The low levels of Be₂He₄H₂¹⁷⁺ as a piece of the face-centred cubic lattice

Nuclei 1–8, of charges 1, 2, 4, 2, 4, 2, 1, 2, are fixed at (0,0,1), (0,1,0), (1,0,0), (1,2,0), (2,0,1), (2,2,1), (3,0,0) and (3,1,1), in units of 1/√2. An electron in ℝ³, at distances r₁, …, r₈ from them, has H = −½Δ − 1/r₁ − 2/r₂ − 4/r₃ − 2/r₄ − 4/r₅ − 2/r₆ − 1/r₇ − 2/r₈ in atomic units. Which levels lie below −11.045, and in what order?

Bounds are rounded outwards (lower ones down, upper ones up). Gaps come from the printed bounds.

The point group C₂ makes the sites within {1,7}, {2,8}, {3,5} and {4,6} equivalent. Its 2 symmetry sectors are named here by a function that belongs to each, about the centroid, (s) being the invariant one. The second level of (s) is called 2(s). One s orbital on each of the 8 sites spans 4×(s) and 4×(x), and the 24 p orbitals span 12×(s) and 12×(x).

The table gives the distances Rᵢⱼ and, from their unrounded values, the potential of the other charges Zⱼ and ⟨H⟩ (rounded up) in each nucleus's own 1s orbital.
site | to 1 | to 2 | to 3 | to 4 | to 5 | to 6 | to 7 | to 8 | Σ Zⱼ/Rᵢⱼ | 1s energy
1 | 0 | 1 | 1 | 1.73 | 1.41 | 2 | 2.24 | 2.24 | 12.3 | −10.5
2 | 1 | 0 | 1 | 1 | 1.73 | 1.73 | 2.24 | 2.24 | 11.8 | −13.4
3 | 1 | 1 | 0 | 1.41 | 1 | 1.73 | 1.41 | 1.73 | 11.4 | −19.4
4 | 1.73 | 1 | 1.41 | 0 | 1.73 | 1 | 2 | 1.73 | 11.4 | −13.0

By Birman–Schwinger, the levels below −(4.7)²/2 are as many as the eigenvalues above 4.7 of Σ ZᵢPᵢₙ/n, where Zᵢ is site i's charge and Pᵢₙ projects on its shell n of Sturmians (hydrogen orbitals with exponent 4.7) in the inner product of −½Δ + 11.045. Past shell N, replacing 1/n by 0 can only lower that count, and by 1/(N+1) only raise it. The larger count is finite once 18/(N+1) < 4.7, from N = 3 on. Interval arithmetic gives these numbers of levels in each sector, and of states in all:
N | (s) | (x) | states | time
2 | ≥0 | ≥0 | ≥0 | 3 ms
3 | 1–28 | 0–28 | 1–56 | 20 ms
4 | 2–8 | 1–7 | 3–15 | 30 ms
6 | 3–5 | 3–4 | 6–9 | 0.1 s
8 | 5 | 3 | 8 | 0.8 s
So exactly 8 states, not counting spin, lie below −11.045.

Moving the exponent from 4.7 until a count changes encloses each level E.
level | N=4 (0.3 s) | N=6 (0.6 s) | N=8 (2.7 s) | functions | last gap/(−E)
1(s) | [−24.0, −16.1] | [−21.3, −18.9] | [−20.67, −19.73] | 816 | 5%
2(s) | [−16.3, −11.6] | [−15.16, −14.30] | [−14.98, −14.71] | 816 | 2%
3(s) | [−14.8, −8.4] | [−13.1, −11.4] | [−12.84, −12.54] | 816 | 2%
4(s) | [−14.7, −7.6] | [−12.6, −11.0] | [−12.12, −11.73] | 816 | 3%
5(s) | [−13.4, −7.3] | [−12.0, −10.3] | [−11.73, −11.27] | 816 | 4%
1(x) | [−23.5, −13.1] | [−20.1, −16.4] | [−19.3, −17.8] | 816 | 8%
2(x) | [−15.8, −10.3] | [−14.3, −12.9] | [−13.96, −13.57] | 816 | 3%
3(x) | [−14.2, −8.6] | [−13.1, −11.9] | [−12.90, −12.69] | 816 | 2%
Of 15 pairs of levels in different sectors, these columns order 2, 9 and 14. N = 8 proves 1(s) < 1(x) < 2(s) < 2(x) < (3(x), 3(s), overlapping) < (4(s), 5(s), overlapping).

The counts are also what Lehmann's method needs. If (H−λ)(H+11.045) is negative on the span of m independent trial functions of a sector, the top m of its counted levels lie above λ. With Ritz's upper bounds, even-tempered s, p, d and f Gaussians of that symmetry give
1(s) in [−20.28054, −20.28032], 2(s) in [−14.87922, −14.87860], 3(s) in [−12.7510, −12.7499], 4(s) in [−11.9512, −11.9477] and 5(s) in [−11.5846, −11.5796] (608 functions, 39 s);
1(x) in [−18.65663, −18.65644], 2(x) in [−13.82697, −13.82633] and 3(x) in [−12.8409, −12.8389] (608 functions, 39 s).
Taking the better of each pair of bounds, 1(s) < 1(x) < 2(s) < 2(x) < 3(x) < 3(s) < 4(s) < 5(s).

The first excitation, to 1(x), costs between 1.62 and 1.63.

With all lengths times 0.5, N = 8 gives 1(s) in [−33.12, −32.88], 1(x) in [−26.25, −25.94], 2(s) in [−23.84, −23.69], 2(x) in [−20.68, −20.57], 3(x) in [−17.97, −17.67], 3(s) in [−17.75, −17.60], 4(s) in [−16.359, −16.262] and 5(s) in [−15.20, −15.07]. These enclosures don't show that any pair changes order.